Handy–Bessis bounds for the potential 5/r + r (three dimensions, ℓ = 1)

A particle in three dimensions has H = ½p² + V(r), with V = 5/r + r and ħ = m = 1. Its angular momentum is ℓ = 1. Bound the lowest level of this sector, E₀.

Bounds, including derived ones, are rounded outwards (lower ones down, upper ones up). Widths and widening factors come from the printed numbers.

The reduced radial function u obeys −0.5u″ + Uu = Eu, with U = r⁻² + 5r⁻¹ + r, and vanishes at the origin like r². The lowest state has no node, so μₜ = ∫rᵗ Gu dr, with G = r², are the moments of a positive measure. For a test function Gh, (H − E)Gh = GR with
  R = −0.5h″ − 2r⁻¹h′ + (r + 5r⁻¹ − E)h.
At E = E₀, ∫GRu dr = 0. Taking h = rᵗ gives
  μₜ₊₁ − Eμₜ + 5μₜ₋₁ − 0.5t(t + 3)μₜ₋₂ = 0
With μ₀ = 1, in terms of E and μ₁,
  μ₋₁ = 0.2E − 0.2μ₁
  μ₂ = −5 + 0.4E − 0.4μ₁ + Eμ₁
  μ₃ = 5 − 5E + 0.4E² − 5μ₁ − 0.4Eμ₁ + E²μ₁
  μ₄ = 25 + 3E − 5E² + 0.4E³ + 11μ₁ − 10Eμ₁ − 0.4E²μ₁ + E³μ₁
  μ₅ = −95 + 55.6E + E² − 5E³ + 0.4E⁴ + 19.4μ₁ + 27Eμ₁ − 15E²μ₁ − 0.4E³μ₁ + E⁴μ₁

Their Hankel matrix must be positive, also when weighted by r⁻¹. For instance,
  μ₂ − μ₁² = −5 + 0.4E − 0.4μ₁ + Eμ₁ − μ₁² ≥ 0
  μ₁μ₃ − μ₂² = −25 + 4E − 0.16E² + μ₁ + 5.32Eμ₁ − 0.4E²μ₁ − 5.16μ₁² + 0.4Eμ₁² ≥ 0
Where that fails, some h has R > 0, which the integral above forbids at E₀. At E = 4.9,
  h = r³ + 100r² − 1000r + 2540
  h′ = 3r² + 200r − 1000
  h″ = 6r + 200
  R = r⁴ + 95.1r³ − 1485r² + 7931r − 17946 + 14700r⁻¹
R is positive for r > 0, with minimum 5.2 at r ≈ 2.50. As h > 0 too, the local energy E + R/h exceeds E, and E₀ > 4.9 (Barta).
At E = 5.2,
  h = r⁷ − 28r⁶ + 300r⁵ − 1430r⁴ + 1900r³ + 7700r² − 26000r + 15610
  h′ = 7r⁶ − 168r⁵ + 1500r⁴ − 5720r³ + 5700r² + 15400r − 26000
  h″ = 42r⁵ − 840r⁴ + 6000r³ − 17160r² + 11400r + 15400
  R = r⁸ − 33.2r⁷ + 450.6r⁶ − 3165r⁵ + 11592r⁴ − 15330r³ − 36520r² + 172210r − 249672 + 130050r⁻¹
R is positive for r > 0, with minimum 2.6 at r ≈ 3.23. Here h changes sign at r ≈ 0.818 and 5.04. Kept only where h < 0, so that hR < 0, the test function is a trial state of energy below E, so E₀ < 5.2.
The table has the best bounds found as more moments are used, each with an exactly checked h. Diagonalization guides the search for E. The interval's width is relative to the first excitation energy in this sector, E₁ − E₀ ≈ 0.878.

moments up to | matrix size | E₀ | width | seconds
r² | 2 | ≥ 4.47 | — | 0.02
r⁴ | 3 | ≥ 4.91 | — | 0.03
r⁶ | 4 | [5.02, 5.51] | 0.56 | 0.04
r⁸ | 5 | [5.04, 5.176] | 0.15 | 0.04
r¹⁰ | 6 | [5.123, 5.158] | 0.040 | 0.05
r¹² | 7 | [5.1321, 5.142] | 0.011 | 0.06
r¹⁴ | 8 | [5.1322, 5.1350] | 0.0032 | 0.07
r¹⁶ | 9 | [5.13391, 5.13430] | 4.4×10⁻⁴ | 0.08
r²⁰ | 11 | [5.134145, 5.134163] | 2.1×10⁻⁵ | 0.1
r²⁴ | 13 | [5.13415486, 5.1341558] | 1.1×10⁻⁶ | 0.2
r²⁸ | 15 | [5.134155152, 5.134155193] | 4.7×10⁻⁸ | 0.2

With moments up to r¹⁰: leaving out the matrix weighted by r⁻¹ widens the interval to [5.107, 5.158], by a factor of 1.5. Any positive factor may multiply both the measure and the test function, which changes the recursion. With moments up to r¹⁰, and factors scaled to the diagonalized state's size:

factor | E₀ | width
exp(−0.4r) | [5.1305, 5.145] | 0.017
exp(−r) | [5.1304, 5.1356] | 0.0059
exp(−2r) | [5.1318, 5.13448] | 0.0031

With the factor exp(−2r),
  R = −0.5h″ + (2 − 2r⁻¹)h′ + (r − 2 + 9r⁻¹ − E)h
  μₜ₊₁ − [2 + E]μₜ + (2t + 9)μₜ₋₁ − 0.5t(t + 3)μₜ₋₂ = 0
At E = 5.131,
  h = r⁷ − 13.8r⁶ + 62r⁵ − 108r⁴ + 152r³ − 50r² + 14.4r + 9.8
  h′ = 7r⁶ − 82.8r⁵ + 310r⁴ − 432r³ + 456r² − 100r + 14.4
  h″ = 42r⁵ − 414r⁴ + 1240r³ − 1296r² + 912r − 100
  R = r⁸ − 20.931r⁷ + 183.4078r⁶ − 874.922r⁵ + 2472.748r⁴ − 4209.912r³ + 4162.95r² − 2110.8864r + 338.5162 + 59.4r⁻¹
R is positive for r > 0, with minimum 0.16 at r ≈ 1.87. Also h > 0, so E₀ > 5.131.
At E = 5.16,
  h = r⁵ − 7r⁴ + 8r³ − 4r² − 6.5r + 4.4
  h′ = 5r⁴ − 28r³ + 24r² − 8r − 6.5
  h″ = 20r³ − 84r² + 48r − 8
  R = r⁶ − 14.16r⁵ + 77.12r⁴ − 200.28r³ + 240.14r² − 73.06r − 83.004 + 52.6r⁻¹
R is positive for r > 0, with minimum 0.077 at r ≈ 2.20. Here h changes sign at r ≈ 0.595 and 5.76, so E₀ < 5.16.

moments up to | E₀ with this factor | width | seconds
r² | ≥ 4.40 | — | 0.02
r⁴ | [5.05, 6.36] | 1.5 | 0.04
r⁶ | [5.05, 5.152] | 0.12 | 0.04
r⁸ | [5.1317, 5.151] | 0.022 | 0.04
r¹⁰ | [5.1318, 5.13448] | 0.0031 | 0.05
r¹² | [5.134106, 5.13447] | 4.1×10⁻⁴ | 0.06
r¹⁴ | [5.134117, 5.134164] | 5.4×10⁻⁵ | 0.07
r¹⁶ | [5.1341538, 5.1341591] | 6.0×10⁻⁶ | 0.09
r²⁰ | [5.134155154, 5.134155202] | 5.5×10⁻⁸ | 0.1

Together, these bounds put E₀ in [5.134155154, 5.134155193]. E₀ is concave in the coefficient of r⁻¹ in V, with slope ⟨r⁻¹⟩. The same method gives E₀ ≥ 5.05549296 at 4.8 and E₀ ≥ 5.2117101 at 5.2. The chords to E₀ ≤ 5.134155193 at 5 put ⟨r⁻¹⟩ in [0.3877, 0.3934], and diagonalization gives 0.3905.

Perturbation theory about the Coulomb potential −2/r, whose lowest state is r² exp(−r), multiplies that state by 1 + h₁ + h₂ + …, with
  h₁ = 3.5r − 0.5r²
  h₂ = (123r² − 38r³ + 3r⁴)/24
Its partial sums, of the terms as rounded, compare with the best bounds on E₀ as follows.

order | energy term | sum | (sum − nearer bound)/(E₁ − E₀)
0 and 1 | 5.5 | 5.500 | 0.42
2 | −1.125 | 4.375 | −0.86
3 | 2.5 | 6.875 | 2.0
4 | −115/16 ≈ −7.188 | −0.313 | −6.2
5 | 43.75 | 43.437 | 44

Let E* be the lowest level for ℓ = 2. With test functions r³ exp(−2r) h,
  R = −0.5h″ + (2 − 3r⁻¹)h′ + (r − 2 + 11r⁻¹ − E)h
  μₜ₊₁ − [2 + E]μₜ + (2t + 11)μₜ₋₁ − 0.5t(t + 5)μₜ₋₂ = 0
  μ₋₁ = (2 + E − μ₁)/11
  μ₂ = (−137 + 3E + 19μ₁ + 11Eμ₁)/11
  μ₃ = (−197 − 131E + 3E² − 127μ₁ + 41Eμ₁ + 11E²μ₁)/11
At E = 5.427,
  h = r⁷ − 10r⁶ + 6r⁵ + 160r⁴ − 327r³ + 545r² − 236r + 76
  h′ = 7r⁶ − 60r⁵ + 30r⁴ + 640r³ − 981r² + 1090r − 236
  h″ = 42r⁵ − 300r⁴ + 120r³ + 1920r² − 1962r + 1090
  R = r⁸ − 17.427r⁷ + 105.27r⁶ − 156.562r⁵ − 1059.32r⁴ + 5863.629r³ − 12722.715r² + 13927.772r − 7447.452 + 1544r⁻¹
R is positive for r > 0, with minimum 0.22 at r ≈ 1.86. Also h > 0, so E* > 5.427.
At E = 5.46,
  h = r⁵ − 4r⁴ − 15r³ + 40r² − 55r + 24
  h′ = 5r⁴ − 16r³ − 45r² + 80r − 55
  h″ = 20r³ − 48r² − 90r + 80
  R = r⁶ − 11.46r⁵ + 35.84r⁴ + 50.9r³ − 536.4r² + 1214.3r − 1174.04 + 429r⁻¹
R is positive for r > 0, with minimum 0.49 at r ≈ 2.28. Here h changes sign at r ≈ 0.667 and 5.68, so E* < 5.46.
Moments up to r²⁰ put E* in [5.43143764, 5.431437706], and E* − E₀ in [0.297282447, 0.297282552].